Quantum free energy of a tilted Mexican hat at T = 1

With ħ and Boltzmann's constant 1, H = (p_x² + p_y²)/2 + V on the whole plane, and V = −2x² + x − 2y² + (1/2)(x² + y²)². Bound F = −T ln Z, where Z = tr e^(−H/T).

Bounds are rounded outwards (lower ones down, upper ones up), and the gaps between them come from the printed numbers, unless stated otherwise.

Expanded, V = (1/2)x⁴ + x²y² + (1/2)y⁴ − 2x² − 2y² + x.

Take a Gaussian state centred at (−1, 0) with covariances [2/7, 0; 0, 4/7] in position and [7/5, 0; 0, 6/5] in momentum. By Wick, ⟨x⁴⟩ = 145/49, ⟨x²y²⟩ = 36/49, ⟨y⁴⟩ = 48/49, ⟨x²⟩ = 9/7 and ⟨y²⟩ = 4/7, so ⟨H⟩ = 13/10 + 145/98 + 36/49 + 24/49 − 18/7 − 8/7 − 1 = −174/245. The covariances' product has eigenvalues (n + ½)² = 2/5, 24/35, and those Bose occupations give the entropy S = Σ[(n + 1)ln(n + 1) − n ln n] ≈ 1.15109. Any state has ⟨H⟩ − TS ≥ F (Gibbs–Bogoliubov), so F ≤ −1.8612.

Oscillator states |n,m⟩ of frequencies 7/3 and 4/3 about (−1, 0) have ⟨H⟩ ≈ 0.13776n² + 0.32143nm + 0.42188m² + 1.8937n + 0.49926m − 1.3839, whose lowest values are −1.384, −0.463, 0.648, 1.302, 1.890, 2.955. By Peierls's inequality their Boltzmann factors sum to at most Z, so all those with n, m ≤ 17 together give F ≤ −1.8922.

From below, V = (3/5)x² + (3/5)y² + x − 169/50 + P with P = (1/2)(x² + y² − 13/5)² ≥ 0. Dropping P lowers every level, and leaves a harmonic well with floor −1139/300 at (−5/6, 0) and ω² = 6/5, 6/5. The floor plus Σ T ln(2 sinh(ω/2T)), about −3.79667 + 0.14067 + 0.14067, gives F ≥ −3.5154.

Golden–Thompson, tr e^(A+B) ≤ tr e^A e^B, puts F above its classical value: Z ≤ (T/2π) ∫e^(−V/T). The first factor is 0.15915, and interval arithmetic puts the integral at most 91.001, so F ≥ −2.6730.

Jensen's inequality for paths about their centroid (Feynman–Hibbs) smears V with variance 1/(12T) = 1/12 into (1/2)x⁴ + x²y² + (1/2)y⁴ − (5/3)x² − (5/3)y² + x − 11/36. The same formula then bounds Z from below, with an integral of at least 61.5969, so F ≤ −2.2827.

Another split, picked for its gap in a larger basis, is V = 4x² + 4y² + x − 18 + P with P = (1/2)(x² + y² − 6)². Now keep P, and let Π project on the harmonic well's states of few quanta. The levels of ΠHΠ bound F from above. Replacing P by the smaller PΠ(ΠPΠ)⁻¹ΠP (Bazley–Fox) bounds it from below, and changes only finitely many harmonic levels, so the rest sum exactly. Gaps are relative to the estimated mean energy above V's minimum, Δ ≈ 2.74.
quanta | states | F ≥ | F ≤ | gap/Δ | time
1 | 3 | −10.811 | 0.014 | 395% | <0.01 s
2 | 6 | −8.383 | −0.873 | 274% | <0.01 s
4 | 15 | −3.961 | −1.881 | 76% | <0.01 s
6 | 28 | −2.384 | −2.255 | 4.7% | 0.01 s
8 | 45 | −2.3148 | −2.3112 | 0.13% | 0.02 s
12 | 91 | −2.313748 | −2.313682 | 0.0024% | 0.04 s
16 | 153 | −2.3137369 | −2.3137357 | 4.4×10⁻⁵% | 0.07 s
22 | 276 | −2.3137368 | −2.3137366 | 7.3×10⁻⁶% | 0.2 s
With 45 states the first levels lie in [−1.6165, −1.6154], [−0.721, −0.718], [−0.185, −0.183], [0.615, 0.619], [0.717, 0.722], [1.335, 1.339]. With the first split, 45 states would leave an unrounded gap of 1.6% of Δ. That split's harmonic bound beats the first row's lower bound.

These are the bounds on F over a range of temperatures, with each simple method's parameters chosen anew.
T | harmonic: F ≥ | classical: F ≥ | 276 states | Gaussian: F ≤ | Peierls: F ≤ | Hibbs: F ≤
2 | −6.014 | −4.640 | [−4.430, −4.429] | −3.676 | −3.884 | −4.423
1 | −3.516 | −2.673 | [−2.314, −2.313] | −1.861 | −1.892 | −2.282
1/2 | −2.771 | −2.344 | [−1.728, −1.727] | −1.524 | −1.528 | −1.589
1/4 | −2.619 | −2.552 | [−1.624, −1.623] | −1.485 | −1.487 | −1.180